Bounds on the charge gap of a C₁₂H₁₂ hydrocarbon with one hexagon in the Hubbard model

The molecule is C₁₂H₁₂, with the SMILES C=CC(C=C)=C1C=CC(=C)C=C1. Its 12 carbons, numbered in that order, have one π orbital each, and the 12 bonds are 1–2–3–4–5, 6–7–8–9–10, 11–12, 3–6, 6–12 and 9–11. The Hamiltonian is H = −t Σ hᵢⱼ + U Σ nᵢ↑nᵢ↓, where hᵢⱼ = Σσ (c†ᵢσ cⱼσ + h.c.) hops along a bond. Here t = 1 and U = 1.5, so energies are in units of t.

E(N) is the lowest energy of this finite lattice model with N π electrons and any spin. We bound Δ = E(13) + E(11) − 2E(12), the model's ionization energy less its electron affinity.

Bounds are rounded outwards (lower ones down, upper ones up). Differences and percentages come from the printed numbers.

The Hückel levels are ±2.2673, ±1.8438, ±1.1914, ±1 (twice) and ±0.2008, so 12 free electrons close a shell below a gap of 0.4016. Atom by atom, the frontier orbitals are (0.39, 0.08, −0.37, 0.08, 0.39, −0.23, 0.16, 0.26, −0.11, −0.55, 0.26, 0.16) at −0.2008 and (0.39, −0.08, −0.37, −0.08, 0.39, 0.23, 0.16, −0.26, −0.11, 0.55, −0.26, 0.16) at 0.2008. The graph is bipartite, so particle–hole symmetry gives E(13) = E(11) + 1.5.

energy | N = 11 | N = 12 | N = 13 | second difference
free electrons | −14.8058 | −15.0066 | −14.8058 | 0.4016
least interaction energy | 0 | 0 | 1.5 | 1.5
best determinant found (upper bounds) | −11.101 | −10.563 | −9.601 | 0.424
Lanczos vector (upper bounds) | −11.554 | −11.082 | −10.054 | 0.556

The Lanczos vectors have spins 1/2, 0 and 1/2. To prove Δ > 0, lower bounds on E(11) and E(13) must add up to more than 2×(−11.082) = −22.164. For each N we minimize ⟨H⟩ over moments for which ⟨A†B⟩ is a positive semidefinite matrix and ⟨A†(Σnᵢ − N)⟩ = 0, averaging over the four permutations of the atoms that preserve H, and verify the dual solution in interval arithmetic. For N = 11 and 13 every multiplet has a member with total Sᶻ = ½, so that is fixed too. Rung 0 draws A and B from 1, cᵢσ, nᵢ, nᵢ↑nᵢ↓, cᵢ↑cᵢ↓ and the spins Sᵢ, and each later rung adds a family, all together with adjoints, spin-rotated images and i ↔ j.

rung | added | most moments | seconds | E(11) ≥ | E(12) ≥ | E(13) ≥ | Δ ≥ | Δ ≤
0 | – | 454 | 1.1 | −14.806 | −15.007 | −13.306 | −5.948 | 8.406
1 | nᵢ↓cᵢ↑ on the 12 atoms | 650 | 1.7 | −11.918 | −11.481 | −10.418 | −0.172 | 1.354
2 | Sᶻᵢcⱼ↑ + S⁻ᵢcⱼ↓ on the 12 bonds | 1305 | 6.7 | −11.719 | −11.270 | −10.219 | 0.226 | 0.932
3 | Sᶻᵢcₖ↑ + S⁻ᵢcₖ↓ on the 15 pairs i, k two bonds apart | 2623 | 34 | −11.661 | −11.183 | −10.161 | 0.342 | 0.758
4 | nᵢcⱼ↑ on the 12 bonds | 3981 | 105 | −11.641 | −11.173 | −10.141 | 0.382 | 0.738

Rung 2 is the first to prove Δ > 0. By the last, 12 electrons are favoured over both 11 and 13 for every chemical potential between −11.082 + 11.641 = 0.559 and −10.141 + 11.082 = 0.941. The last brackets on the three energies are 0.087, 0.091 and 0.087 wide, which makes that on Δ 0.356 wide, or 64% of the trial states' |Δ|.

Rung 3 gives these bounds when it is told less about the sector.

rung 3 with | E(11) ≥ | E(12) ≥ | E(13) ≥ | Δ ≥ | Δ ≤
no condition on Sᶻ | −11.699 | −11.183 | −10.199 | 0.266 | 0.758
only ⟨Σnᵢ⟩ = N | −11.699 | −11.183 | −10.199 | 0.266 | 0.758

These are some of the last rung's uncertified moments, with the symmetry-averaged trial states' in brackets.

moment | N = 11 | N = 12 | N = 13
⟨n₁⟩ | 0.885 (0.876) | 1.000 (1.000) | 1.115 (1.124)
⟨n₂⟩ | 0.952 (0.955) | 1.000 (1.000) | 1.048 (1.044)
⟨n₃⟩ | 0.855 (0.842) | 1.000 (1.000) | 1.145 (1.158)
⟨n₆⟩ | 0.926 (0.932) | 1.000 (1.000) | 1.074 (1.069)
⟨n₇⟩ | 0.946 (0.950) | 1.000 (1.000) | 1.054 (1.050)
⟨n₈⟩ | 0.936 (0.941) | 1.000 (1.000) | 1.064 (1.059)
⟨n₉⟩ | 0.942 (0.947) | 1.000 (1.000) | 1.058 (1.053)
Σ⟨nᵢ↑nᵢ↓⟩ | 1.742 (1.844) | 2.148 (2.240) | 2.742 (2.844)

For other values of U rung 2 gives:

U | E(11) | E(12) | E(13) | Δ ≥ | trial Δ | Δ ≤
1 | [−12.614, −12.529] | [−12.371, −12.264] | [−11.614, −11.529] | 0.300 | 0.470 | 0.684
2 | [−10.936, −10.683] | [−10.291, −10.022] | [−8.936, −8.683] | 0.172 | 0.678 | 1.216
4 | [−8.695, −8.101] | [−7.388, −6.872] | [−4.695, −4.101] | 0.354 | 1.542 | 2.574
8 | [−6.509, −5.626] | [−4.463, −3.917] | [1.491, 2.374] | 2.816 | 4.582 | 5.674
16 | [−4.934, −4.009] | [−2.387, −2.039] | [11.066, 11.991] | 10.210 | 12.060 | 12.756